Weighted clusters for the transverse-field Ising model on the hexagonal close-packed lattice, J = (0.5, −1), h = 4

Spins 1/2 with Pauli matrices X, Y, Z sit on the infinite hexagonal close-packed lattice. Its 3D cell has two sites (A1, A2), and A1(1,0,0) is A1 shifted by (1,0,0) cells. Each cell's twelve bonds form two symmetry classes:
class 1, J₁ = 0.5: A1–A1(1,0,0), A1–A1(0,1,0), A1–A1(1,1,0), A2–A2(1,0,0), A2–A2(0,1,0), A2–A2(1,1,0) (in a layer, making sheets)
class 2, J₂ = −1: A1–A2, A1–A2(−1,0,0), A1–A2(0,1,0), A1–A2(0,0,−1), A1–A2(−1,0,−1), A1–A2(0,1,−1) (between layers, making a connected net)
H = Σ J ZᵢZⱼ − h Σ Xᵢ counts each bond once, with h = 4. Bound the ground-state energy per site, e.

Bounds are rounded outwards (lower ones down, upper ones up). Gaps and percentages come from the printed numbers.

Let z₁, z₂ be the means of ⟨ZZ⟩ over each class and x that of ⟨X⟩ over the sites. Then e = 1.5 z₁ − 3z₂ − 4x. A site's X term anticommutes with its half of its bonds, of norm 4.5. Their squares add, so e ≥ −√(4² + 4.5²) ≥ −6.0208.

Any state bounds e from above. These repeat a unit along the given cell vectors, perhaps with commuting or disjoint gates on top, so that interval arithmetic can evaluate them on the infinite lattice.
optimized unit | repeated by | e ≤
two unentangled spins | (1,0,0) (0,1,0) (0,0,1) | −4 + 10⁻⁶
two spins with 12 commuting gates exp(−iθSᶻSᶻ), one a bond, in local axes | (1,0,0) (0,1,0) (0,0,1) | −4.1752
one 16-site cluster | (2,0,0) (1,2,−1) (0,2,1) | −4.1037
one 16-site cluster joined by two 4-site, two 3-site and one 2-site gate | (2,0,0) (1,2,−1) (0,2,1) | −4.1480

For Anderson's cluster bound, spread one cell's total couplings, 3 for z₁, −6 for z₂ and −8 for x, over the matching terms in a cluster, to make an operator W. Averaged over its symmetry copies, ⟨W⟩ = 2e in the ground state, so e ≥ λ/2 for its lowest eigenvalue λ. The weights can be tuned, and other terms added with weights that cancel over equivalent places, since neither changes that average. These are six of 50 clusters tried with tuned weights, each the best trade-off of bound and simplicity in its size range, except V, picked as a weaker contrast:
I, a class-1 triangle with two of its 23 neighbours: A1, A1(1,0,0), A1(0,−1,0), A2, A2(0,0,−1)
II, a triangle with four of its 22 neighbours: A1, A2, A2(0,1,0), A2(−1,0,0), A1(0,0,1), A1(−1,0,0), A1(−1,−1,0)
III, a class-1 triangle with six of its 23 neighbours: A1, A1(1,0,0), A1(0,−1,0), A2, A2(0,0,−1), A2(1,0,0), A2(1,1,0), A2(1,0,−1), A2(1,1,−1)
IV, A1 with ten of its twelve neighbours: A1, A1(−1,−1,0), A1(−1,0,0), A2(−1,0,0), A2(−1,0,−1), A2(0,1,0), A2(0,1,−1), A1(0,1,0), A1(1,1,0), A2, A2(0,0,−1)
V, a class-1 triangle with two of its 23 neighbours and six further sites: A1, A1(1,0,0), A1(0,−1,0), A2, A2(0,0,−1), A1(0,0,1), A1(0,0,−1), A1(1,0,1), A1(1,0,−1), A1(0,−1,1), A1(0,−1,−1)
VI, A1 with its twelve neighbours: A1, A1(1,0,0), A1(−1,0,0), A1(0,1,0), A1(0,−1,0), A1(1,1,0), A1(−1,−1,0), A2, A2(−1,0,0), A2(0,1,0), A2(0,0,−1), A2(−1,0,−1), A2(0,1,−1)

The table has certified lower bounds on e, with the number of free weights in brackets. The gap is from a row's best bound to the best trial state's energy, relative to that energy's magnitude, 4.1752.
cluster | sites | bonds by class | equal weights | tuned weights | added pair terms | added three-site terms | gap | seconds
I | 5 | 3+6 | −4.4320 | −4.4289 (1) | none free | none free | 6.1% | 0.1
II | 7 | 6+8 | −4.4498 | −4.3465 (11) | −4.2958 (25) | −4.2938 (95) | 2.8% | 1
III | 9 | 9+10 | −4.4592 | −4.3018 (8) | −4.2518 (24) | −4.2498 (109) | 1.8% | 5
IV | 11 | 13+14 | −4.4263 | −4.2736 (12) | −4.2452 (40) | not run | 1.7% | 6
V | 11 | 9+12 | −4.4801 | −4.3513 (4) | −4.3372 (11) | −4.3369 (47) | 3.9% | 7
VI | 13 | 18+18 | −4.4058 | −4.2514 (6) | −4.2440 (14) | not run | 1.6% | 14
On VI, tuned weights close 67% of the gap from −4.4058 and added pair terms 3.2%. The 9 sites of III beat the 11 of V by 0.0871.

Number the sites of IV from 1 to 11. Each row's terms share its weight evenly.
for | terms | equal weight | mean in a ground state of that W | tuned weight
z₁ | 1–2, 1–9 | 6/13 | −0.025 | 0.82
z₁ | 1–3, 1–8 | 6/13 | −0.019 | 0.87
z₁ | 2–3, 8–9 | 6/13 | 0.098 | 0.17
z₁ | 3–8 | 3/13 | −0.233 | 0.01
z₁ | 4–6, 5–7 | 6/13 | −0.160 | 0.39
z₁ | 4–10, 5–11, 6–10, 7–11 | 12/13 | −0.059 | 0.74
z₂ | 1–4, 1–5, 1–6, 1–7 | −12/7 | 0.148 | −3.65
z₂ | 1–10, 1–11 | −6/7 | 0.231 | −1.32
z₂ | 2–4, 2–5, 6–9, 7–9 | −12/7 | 0.284 | −0.51
z₂ | 3–4, 3–5, 6–8, 7–8 | −12/7 | 0.304 | −0.52
x | 1 | −8/11 | 0.875 | −5.64
x | 2, 9 | −16/11 | 0.923 | −0.08
x | 3, 8 | −16/11 | 0.896 | −0.12
x | 4, 5, 6, 7 | −32/11 | 0.879 | −1.67
x | 10, 11 | −16/11 | 0.960 | −0.49
Equal weights let z₁ be −0.233 on 3–8 but 0.098 on the equivalent 2–3. Tuning gives these two terms the weights 0.010 and 0.085, and both means become −0.076 in a mixture of the tuned W's lowest states. With these rounded weights, interval Cholesky factorization proves W ≥ −8.5472, so e ≥ −4.2736.

That optimum still tells apart operators that the lattice makes equivalent. Added terms equalize the set below, the best of up to four tried, using five of the 28 further free weights.
added terms | mean beforehand | weight
Y₁Y₉, Y₁Y₂ | 0.060 | −0.569
Y₁Y₈, Y₁Y₃ | 0.064 | −0.568
Y₂Y₃, Y₈Y₉ | 0.172 | 0.225
Y₃Y₈ | 0.040 | 0
Y₄Y₆, Y₅Y₇ | 0.067 | 0.288
Y₄Y₁₀, Y₅Y₁₁, Y₆Y₁₀, Y₇Y₁₁ | 0.109 | 0.624
The 15 earlier weights are now 0.342, 0.342, 0.269, 0, 0.672, 1.375, −3.808, −1.783, −0.204, −0.205, −6.336, −0.203, −0.203, −0.881, −0.377. With this rounding, W ≥ −8.5083, so e ≥ −4.2542, a gain of 0.0194. The table's −4.2452 comes from a separate certificate, with all 40 free weights tuned to seven decimals.

The best lower bound is the table's entry for VI with added pair terms, whose certificate isn't printed. So −4.2440 ≤ e ≤ −4.1752, which is 0.1752 to 0.2440 below the unentangled state's −4.
uncertified mean | optimum of cluster VI | best trial state | difference × coefficient in e
z₁ | −0.0441 | −0.0235 | 0.0309
z₂ | 0.1392 | 0.0903 | 0.1467
x | 0.9401 | 0.9673 | −0.1088
The last column adds up to 0.0688, which is cluster VI's gap.

Retuning cluster IV, without added terms, at other values of h gives these bounds, beside its uncertified means:
h | e ≥ | z₁ | z₂ | x
1 | −1.7959 | −0.06 | 0.39 | 0.55
2 | −2.4949 | −0.08 | 0.25 | 0.81
3 | −3.3541 | −0.08 | 0.18 | 0.90
5 | −5.2217 | −0.07 | 0.11 | 0.96
6 | −6.1855 | −0.06 | 0.09 | 0.97
8 | −8.1390 | −0.05 | 0.07 | 0.98
Used as a trial state at another h, the original ground state has energy e + (−x)(h − 4), which can't be below that row's bound. Since e ≤ −4.1752, h = 8 gives x ≤ (−8.1390 + 4.1752)/(−4) ≤ 0.991 and h = 2 gives x ≥ (−2.4949 + 4.1752)/2 ≥ 0.840.